Weighted Anderson clusters for the spin-(1, ½, 1, ½, ½) Heisenberg chain of bow ties

Each cell n ∈ ℤ has spins aₙ, bₙ, cₙ, dₙ and fₙ of lengths 1, ½, 1, ½ and ½ (ħ = 1), and

H = Σₙ [aₙ·cₙ + bₙ·cₙ + cₙ·dₙ + cₙ·fₙ + aₙ·bₙ + dₙ·fₙ + 2 (dₙ·aₙ₊₁ + fₙ·bₙ₊₁)].

Bound the ground-state energy per cell, e, by sharing each coupling among its copies in a finite cluster, equally and then optimally.

Gaps come from the printed, rounded bounds.

If the translates of K add up to H, then e is at least K's lowest level. All bounds are verified and rounded outwards. On the consecutive sites c₁, d₁, f₁, a₂, b₂, c₂ (written c₁…c₂), equal shares give

K = a₂·c₂ + b₂·c₂ + c₁·d₁ + c₁·f₁ + a₂·b₂ + d₁·f₁ + 2 (d₁·a₂ + f₁·b₂).

The sectors of K begin at −5.7873 for total spin ½ (13 multiplets), −5.204 for 3/2 (17), −3.608 for 5/2 (12), −0.123 for 7/2 (5) and 4.75 for 9/2 (1). So e ≥ −5.788.

On c₁…d₂, equal shares give

K = a₂·c₂ + b₂·c₂ + (1/2) (c₁·d₁ + c₂·d₂) + c₁·f₁ + a₂·b₂ + d₁·f₁ + 2 (d₁·a₂ + f₁·b₂).

The lowest sectors of K begin at −5.513 for total spin 0 (13 multiplets), −5.883 for 1 (30), −5.090 for 2 (29) and −3.280 for 3 (17). So e ≥ −5.883.

The lowest multiplet has ⟨c₁·d₁⟩ = −0.15 and ⟨c₂·d₂⟩ = −0.84. To first order, moving part of a positive coupling to a copy with a higher mean raises the level. Optimizing and rounding gives

K = a₂·c₂ + b₂·c₂ + 0.8 c₁·d₁ + 0.2 c₂·d₂ + c₁·f₁ + a₂·b₂ + d₁·f₁ + 2 d₁·a₂ + 2 f₁·b₂.

The lowest sectors of K begin at −5.635 for total spin 0, −5.7602 for 1, −5.135 for 2 and −3.463 for 3. So e ≥ −5.761. This cluster's −5.759 in the table below uses the shares before rounding.

Matrix-product states of bond dimension χ give e ≤ −4.586 (χ = 2), −5.459 (χ = 4), −5.545 (χ = 8), −5.562 (χ = 16) and −5.565 (χ = 32 to 48). For 10 of the 23 clusters tried, picked by their results, the table has the lower bound with equal shares, that level's total spin, and the bound with optimized shares. A gap is the distance to −5.565 as a fraction of |e| ≈ 5.565.

cluster | spins | states | equal shares | total spin | gap | optimized | gap | time
c₁…c₂ | 6 | 216 | −5.788 | ½ | 4.0% | −5.788 | 4.0% | 0.02 s
c₁…d₂ | 7 | 432 | −5.883 | 1 | 5.7% | −5.759 | 3.5% | 0.04 s
b₁…d₂ | 8 | 864 | −6.343 | ½ | 14% | −5.759 | 3.5% | 0.05 s
c₁…f₂ | 8 | 864 | −5.748 | 3/2 | 3.3% | −5.690 | 2.2% | 0.07 s
d₁…a₃ | 8 | 864 | −6.209 | ½ | 12% | −6.042 | 8.6% | 0.07 s
f₁…b₃ | 8 | 864 | −6.153 | ½ | 11% | −5.893 | 5.9% | 0.05 s
a₁…c₂ | 8 | 1296 | −5.857 | 0 | 5.2% | −5.699 | 2.4% | 0.09 s
c₁…a₃ | 9 | 2592 | −5.783 | ½ | 3.9% | −5.682 | 2.1% | 0.2 s
c₁…b₃ | 10 | 5184 | −6.024 | 1 | 8.2% | −5.679 | 2.0% | 0.6 s
c₁…c₃ | 11 | 15552 | −5.643 | 1 | 1.4% | −5.619 | 0.97% | 1 s

So −5.619 ≤ e ≤ −5.565. The lower bound comes from the row c₁…c₃, whose shares are listed below. The cluster d₁…a₃, which cuts c₁·d₁, c₁·f₁ on the left and a₃·c₃, a₃·b₃, f₂·b₃ on the right, leaves an optimized gap of 0.477, which is 3.8 times the 0.125 of c₁…f₂, which cuts a₁·c₁, b₁·c₁ on the left and d₂·a₃, f₂·b₃ on the right. On c₁…a₃ optimizing gains 0.101. With the rest kept equal, reweighting cₙ·dₙ, cₙ·fₙ and dₙ·fₙ alone recovers 97% of the unrounded gain; dₙ·aₙ₊₁ alone, 55% (separate gains need not add up).

On c₁…c₃, the rounded shares below, listed from left to right, prove e ≥ −5.619. At the optimum, some state of the lowest level gives all copies of a term one mean. The means are uncertified.

term | copies' means at equal shares | new shares | common mean at the optimum | trial state
aₙ·cₙ | −1.44, −1.50 | 0.81, 0.19 | −1.458 | −1.441
bₙ·cₙ | −0.33, −0.33 | 0.57, 0.43 | −0.299 | −0.262
cₙ·dₙ | −0.43, −0.35 | 0.42, 0.58 | −0.370 | −0.340
cₙ·fₙ | −0.48, −0.41 | 0.21, 0.79 | −0.406 | −0.383
aₙ·bₙ | 0.08, 0.05 | 0.55, 0.45 | 0.037 | 0.012
dₙ·fₙ | −0.01, −0.02 | 0.42, 0.58 | −0.028 | −0.039
dₙ·aₙ₊₁ | −0.90, −0.91 | 1.32, 0.68 | −0.909 | −0.912
fₙ·bₙ₊₁ | −0.62, −0.63 | 0.54, 1.46 | −0.638 | −0.644

With coupling J on dₙ·aₙ₊₁ and fₙ·bₙ₊₁, the cluster c₁…d₂ has these rounded best shares. The upper bounds use χ ≤ 16.

J | equal-share bound | shares of cₙ·dₙ | e ≥ | e ≤
0.5 | −3.857 | 0.8, 0.2 | −3.831 | −3.414
1 | −4.439 | 0.75, 0.25 | −4.358 | −4.073
3 | −7.479 | 1, 0 | −7.330 | −7.160
4 | −9.141 | 1, 0 | −8.951 | −8.812